The order of the low levels of two electrons on three charges 2/3 (isosceles triangle with apex angle 90°, R = 4 bohr)

Two electrons move in the continuum around fixed point charges: X(1) and X(3) are each a distance R from X(2), at an angle of 90°, where R = 4. In atomic units Ĥ = h₁ + h₂ + 1/r₁₂, with h = −∇²/2 − (2/3)/r_X(1) − (2/3)/r_X(2) − (2/3)/r_X(3). Energies omit the Coulomb energy among the centres, 2·(4/9)/4 + (4/9)/5.657 ≈ 0.301. The point group is C2v, with X(1) at (0, 2.83, −0.94), X(2) at (0, 0, 1.89) and X(3) at (0, −2.83, −0.94). Levels are numbered 1¹A₁, 2¹A₁, … in each sector. How much of their order can be proved?

Bounds are rounded outwards (lower ones down, upper ones up). Gaps come from the printed numbers.

The states of h below −0.095 are counted by the eigenvalues above 1 of its Birman–Schwinger kernel. Expanding that in 1518 Sturmians, with a bound on the rest, shows that eigenvalue number 30 is at most 0.977, so there are only 29: 12×a₁ + 7×b₂ + 7×b₁ + 3×a₂. Gaussian orbitals |i⟩ approximate those, and 5×a₁ + 3×b₂ + a₂ + b₁ more allow for correlation. Bounds on their residuals prove h ≥ Σ eᵢ|i⟩⟨i| − 0.095(1 − P), where P projects on all 39. These are the main ones used below, with their radius about the centre of charge, their mean inverse distance from each kind of centre (which shows where they sit) and their e:

orbital | √⟨r²⟩ | ⟨1/r_X(1)⟩ | ⟨1/r_X(2)⟩ | e
1a₁ | 2.80 | 0.34 | 0.53 | −0.5970
1b₂ | 3.66 | 0.46 | 0.26 | −0.4749
2a₁ | 3.58 | 0.35 | 0.49 | −0.4283
1b₁ | 4.49 | 0.23 | 0.26 | −0.3086

Without repulsion a configuration has its bare energy, the sum of its e. A state with an electron outside P is only known to lie above −0.5970 − 0.095 = −0.6920, a ceiling on every bound from these orbitals. Bazley's projection restores part of the repulsion: by Cauchy–Schwarz, 1/r₁₂ is at least the operator that is (Q r₁₂ Q)⁻¹ on a set Q of configurations and 0 elsewhere, so that replacement lowers every level. Here Q holds all 1521 products, and the true Ĥ in the same space gives upper bounds (23 s). Each gap is relative to the level's distance below the one-electron ion at −0.597.

level | leading configuration (uncertified) | its bare energy | lower | upper | gap
1¹A₁ | (1a₁)² 77% | −0.5970 − 0.5970 = −1.1940 | −0.911 | −0.905 | 1.9%
1³B₂ | 1a₁ 1b₂ 94% | −0.5970 − 0.4749 = −1.0719 | −0.868 | −0.865 | 1.1%
1³A₁ | 1a₁ 2a₁ 94% | −0.5970 − 0.4283 = −1.0253 | −0.806 | −0.802 | 2.0%
1¹B₂ | 1a₁ 1b₂ 75% | −0.5970 − 0.4749 = −1.0719 | −0.793 | −0.787 | 3.2%
2¹A₁ | 1a₁ 2a₁ 34% | −0.5970 − 0.4283 = −1.0253 | −0.758 | −0.752 | 3.9%
1³B₁ | 1a₁ 1b₁ 82% | −0.5970 − 0.3086 = −0.9056 | −0.713 | −0.709 | 3.6%
2³B₂ | 1b₂ 2a₁ 92% | −0.4749 − 0.4283 = −0.9032 | −0.706 | −0.703 | 2.8%

The same calculation puts every other level at −0.698 or above, so exactly 3·1 + 4·3 = 15 states lie lower, counting each level's spin and spatial degeneracy. The proved order is 1¹A₁ < 1³B₂ < 1³A₁ < 1¹B₂ < 2¹A₁ < 1³B₁ < 2³B₂. Repulsion puts 1³A₁ below 1¹B₂, although 1a₁ 2a₁ starts 0.0466 above 1a₁ 1b₂.

Separate Temple–Lehmann bounds with correlated Gaussians narrow 1¹A₁ to [−0.90677963, −0.90677469], 1³B₂ to [−0.86603999, −0.86603635], 1³A₁ to [−0.8031923, −0.8031758] and 2¹A₁ to [−0.753983, −0.753888].

Where one configuration makes up at least half of both a triplet and a singlet of the same symmetry, the best of these enclosures test Hund's rule. The means are those of the pure configuration in each spin:

configuration | levels | ⟨r₁₂⟩ | ⟨1/r₁₂⟩ | singlet − triplet | lower level
1a₁ 1b₂ | 1³B₂, 1¹B₂ | 5.08, 3.56 | 0.222, 0.371 | [0.07303635, 0.07903999] | triplet